Quantum Max Cut on a polyhedron of 10 triangles and 3 quadrilaterals

On 10 qubits, hᵢⱼ = (1 − SWAPᵢⱼ)/2 projects on a singlet. Bound the top eigenvalue λ of Σ hᵢⱼ over the 21 edges 1–2, 1–6, 1–7, 2–3, 2–6, 2–7, 3–4, 3–9, 4–5, 4–6, 4–8, 5–6, 5–8, 6–7, 6–8, 7–8, 7–9, 7–10, 8–9, 8–10, 9–10.

Bounds are rounded outwards (lower ones down, upper ones up). Percentages come from the printed bounds, and the share of λ that the matching achieves is rounded down.

Any state's score bounds λ from below. A maximum cut, {1,2,4,5,9,10} | {3,6,7,8}, misses 1–2, 4–5, 6–7, 6–8, 7–8, 9–10, and scores 15/2 as a product state. Singlets on the matching 1–2, 3–9, 4–8, 5–6, 7–10 leave 1/4 on the other edges, and score 5 + 16/4 = 9.

From above, a star of d edges has Σh ≤ (d+1)/2, so the positive parts of 2⟨h⟩ − 1 form a fractional matching. Its dual, yᵢ + yⱼ ≥ 1 with y = 1/2 on every vertex, gives λ ≤ (21 + 5)/2 = 13.

Squares of Hermitian operators are nonnegative, and expand by h² = h and {hᵢⱼ, hᵢₖ} = (hᵢⱼ + hᵢₖ − hⱼₖ)/2. Images are under the 6 symmetries generated by (4 9)(5 10)(6 7) and (1 5)(2 4)(7 8).
  (7 − 4(h₁,₂ + h₂,₆ + h₂,₇) − 2h₂,₃)² = 49 − 20(h₁,₂ + h₂,₆ + h₂,₇) − 12h₂,₃ − 4(h₁,₃ + h₃,₆ + h₃,₇) − 8(h₁,₆ + h₁,₇ + h₆,₇), weight 1, 3 images
  (2 − (h₂,₃ + h₃,₄ + h₃,₉))² = 4 − 2(h₂,₃ + h₃,₄ + h₃,₉) − 0.5(h₂,₄ + h₂,₉ + h₄,₉), weight 4
  (3 − 2(h₁,₆ + h₁,₇ + h₆,₇))² = 9 − 6(h₁,₆ + h₁,₇ + h₆,₇), weight 2, 3 images
The weighted sum is ≥ 0, with constant 3×49 + 4×4 + 3×2×9 = 217. Dropping non-edges, each coefficient of −h should reach 20:
  1–2, 4–5, 9–10: 20
  1–6, 1–7, 5–6, 5–8, 7–10, 8–10: 8 + 2×6 = 20
  2–3, 3–4, 3–9: 12 + 4×2 = 20
  2–6, 2–7, 4–6, 4–8, 7–9, 8–9: 20
  6–7, 6–8, 7–8: 8 + 2×6 = 20
So λ ≤ 217/20 = 10.85.

Diagonalization certifies 9.81011 ≤ λ ≤ 9.81012. Measured from the lower end, the stars are 33% off and these squares 11%. At level k of a hierarchy, a semidefinite program finds the best sum of squares of degree-k polynomials in Paulis or swaps:
  Pauli level 1 (12 moments): λ ≤ 12.0001, 22% off
  swap level 1 (132 moments): λ ≤ 10.0579, 2.5% off
  Pauli level 2 (132 moments): λ ≤ 9.9256, 1.2% off
  swap level 1 plus products of two edges (603 moments, 2 s): λ ≤ 9.81012, <0.001% off

Uncertified ⟨h⟩ at swap level 1 (in brackets, the top eigenstate), for one edge of each symmetry class: 0.56 (0.49) on 1–2, 0.51 (0.48) on 1–6, 0.63 (0.64) on 2–3, 0.41 (0.42) on 2–6, 0.32 (0.33) on 6–7. The relaxation puts 12.022 on the 36 pairs within {1…9}, where a total spin ≥ 1/2 allows (9 − 1)(9 + 3)/8 = 12. That constraint with its symmetry images gives 10.0545, closing 1% of the gap.

Total spin 5 scores 0. For each lower total spin S, the top eigenvalue, and its bound from swap level 1 with ⟨hS²⟩ = S(S+1)⟨h⟩ imposed:
  S = 4, irrep [9,1], dimension 10 − 1 = 9: x/2 ≈ 3.707, where x² − 12x + 34 = 0; bound 3.750
  S = 3, irrep [8,2], dimension 45 − 10 = 35: 6.435; bound 6.615
  S = 2, irrep [7,3], dimension 120 − 45 = 75: 8.344; bound 8.657
  S = 1, irrep [6,4], dimension 210 − 120 = 90: 9.587; bound 9.773
  S = 0, irrep [5,5], dimension 252 − 210 = 42: 9.810; bound 10.028
Only S = 0 has a bound reaching λ.

By the printed squares alone, the matching achieves 9/10.85 ≥ 82.9% of λ.